Ising network of six spins with a uniform cavity mode

With Pauli matrices X, Y, Z, and no cut-off on the quanta, whose energy is the unit,
H = h + a†a + gV(a + a†), g = 0.4,
h = 0.5(X₁ + X₂ + X₃ + X₄ + X₅ + X₆) + 0.25(Z₁Z₂ + Z₁Z₆ + Z₂Z₃ + Z₂Z₅ + Z₂Z₆ + Z₃Z₄ + Z₃Z₅ + Z₃Z₆ + Z₄Z₅ + Z₄Z₆ + Z₅Z₆),
V = Z₁ + Z₂ + Z₃ + Z₄ + Z₅ + Z₆.
Enclose the lowest energy E.

Bounds are rounded outwards (lower ones down, upper ones up). Gaps come from the printed numbers.

h has the lowest level −3.236. With |A|² = A†A, dropping |a + gV|² leaves h − 0.16V² ≥ −4.309, where
V² = 6 + 2(Z₁Z₂ + Z₁Z₃ + Z₁Z₄ + Z₁Z₅ + Z₁Z₆ + Z₂Z₃ + Z₂Z₄ + Z₂Z₅ + Z₂Z₆ + Z₃Z₄ + Z₃Z₅ + Z₃Z₆ + Z₄Z₅ + Z₄Z₆ + Z₅Z₆).
The bound ignores the commutators
C = [h, V] = −i(Y₁ + Y₂ + Y₃ + Y₄ + Y₅ + Y₆),
D = [V, C] = −2(X₁ + X₂ + X₃ + X₄ + X₅ + X₆),
C†C = 6 + 2(Y₁Y₂ + Y₁Y₃ + Y₁Y₄ + Y₁Y₅ + Y₁Y₆ + Y₂Y₃ + Y₂Y₄ + Y₂Y₅ + Y₂Y₆ + Y₃Y₄ + Y₃Y₅ + Y₃Y₆ + Y₄Y₅ + Y₄Y₆ + Y₅Y₆).

Eigenstates have ⟨[H, Va]⟩ = ⟨(C − V)a − gV²⟩ = 0. Adding cg times this and its adjoint turns the square into |a + g(1 − c)V − gcC|², and leaves h − g²[(1 + c²)V² − c(1 − c)D + c²C†C]. Its lowest level, a lower bound on E for any c, is at least −4.242 at c = 0.05, −4.201 at 0.1, −4.187 at 0.15, −4.205 at 0.2 and −4.259 at 0.25 (near the best of eleven values tried, 30 ms in all). For c = 0.15 the operator is
h − 0.1636V² + 0.0204D − 0.0036C†C = −1.0032 + 0.4592(X₁ + X₂ + X₃ + X₄ + X₅ + X₆) − 0.0072(Y₁Y₂ + Y₁Y₃ + Y₁Y₄ + Y₁Y₅ + Y₁Y₆ + Y₂Y₃ + Y₂Y₄ + Y₂Y₅ + Y₂Y₆ + Y₃Y₄ + Y₃Y₅ + Y₃Y₆ + Y₄Y₅ + Y₄Y₆ + Y₅Y₆) − 0.0772(Z₁Z₂ + Z₁Z₆ + Z₂Z₃ + Z₂Z₅ + Z₂Z₆ + Z₃Z₄ + Z₃Z₅ + Z₃Z₆ + Z₄Z₅ + Z₄Z₆ + Z₅Z₆) − 0.3272(Z₁Z₃ + Z₁Z₄ + Z₁Z₅ + Z₂Z₄).

The adiabatic bound works with the coordinate q = (a + a†)/2 instead. The zero-point energy of an oscillator of frequency κ gives a†a ≥ (1 − κ²)q² − (1 − κ)/2, and what is left can be minimized at each q. The lowest level of h + 0.8qV is concave in q, so it lies above its chords, and its slope is at most 4.8 in size. At q = 0, ±0.4, …, ±2.8 it is at least −3.236, −3.451, −4.068, −5.035, −6.299, −7.805, −9.475, −11.241. With κ = 0.05 the worst piece is −0.275 − 3.765q + 0.9975q² − 0.475, at q ≈ 1.887, so E ≥ −4.303. A finer and wider grid gives −4.291 at κ = 0.05, and a coherent state at q = 2 gives E ≤ −3.804.

Ritz gives −3.449 with 1 quantum, −3.553 with 2, −3.699 with 4, −3.883 with 8 and −3.932908 with 16. From below, E ≥ x if every 64×64 pivot Fₙ = h + n − x − (n + 1)g²VFₙ₊₁⁻¹V is positive, where a completed square shows Fₙ ≥ n/2 for large n. With that and Ritz at 33 quanta, E is in [−3.9329630, −3.9329629] (0.1 s). Relative to the shift from h's level (≈ 0.697) the gaps are 54% (square), 36% (commutator) and 51% (adiabatic).

uncertified means | h | V² | D | C†C
lowest level at c = 0 | −1.63 | 16.71 | 9.97 | 2.21
at c = 0.15 | −1.14 | 19.72 | 9.12 | 2.32
Ritz state, with ⟨a†a⟩ ≈ 3.2 | −0.47 | 22.37 | 7.41 | 6.98

As g varies, with the lower bounds on the left:
g | square | commutator (c) | adiabatic (κ) | E | coherent state
0.1 | −3.271 | −3.258 (0.25) | −3.261 (0.95) | [−3.250, −3.249] | −3.235
0.2 | −3.384 | −3.329 (0.25) | −3.332 (0.82) | [−3.294, −3.293] | −3.235
0.3 | −3.626 | −3.497 (0.25) | −3.489 (0.5) | [−3.395, −3.394] | −3.235
0.4 | −4.309 | −4.187 (0.15) | −4.291 (0.05) | [−3.933, −3.932] | −3.804
0.6 | −10.493 | −10.483 (0.03) | −10.932 (0) | [−10.439, −10.438] | −10.427
0.8 | −20.428 | −20.423 (0.01) | −20.902 (0) | [−20.403, −20.402] | −20.399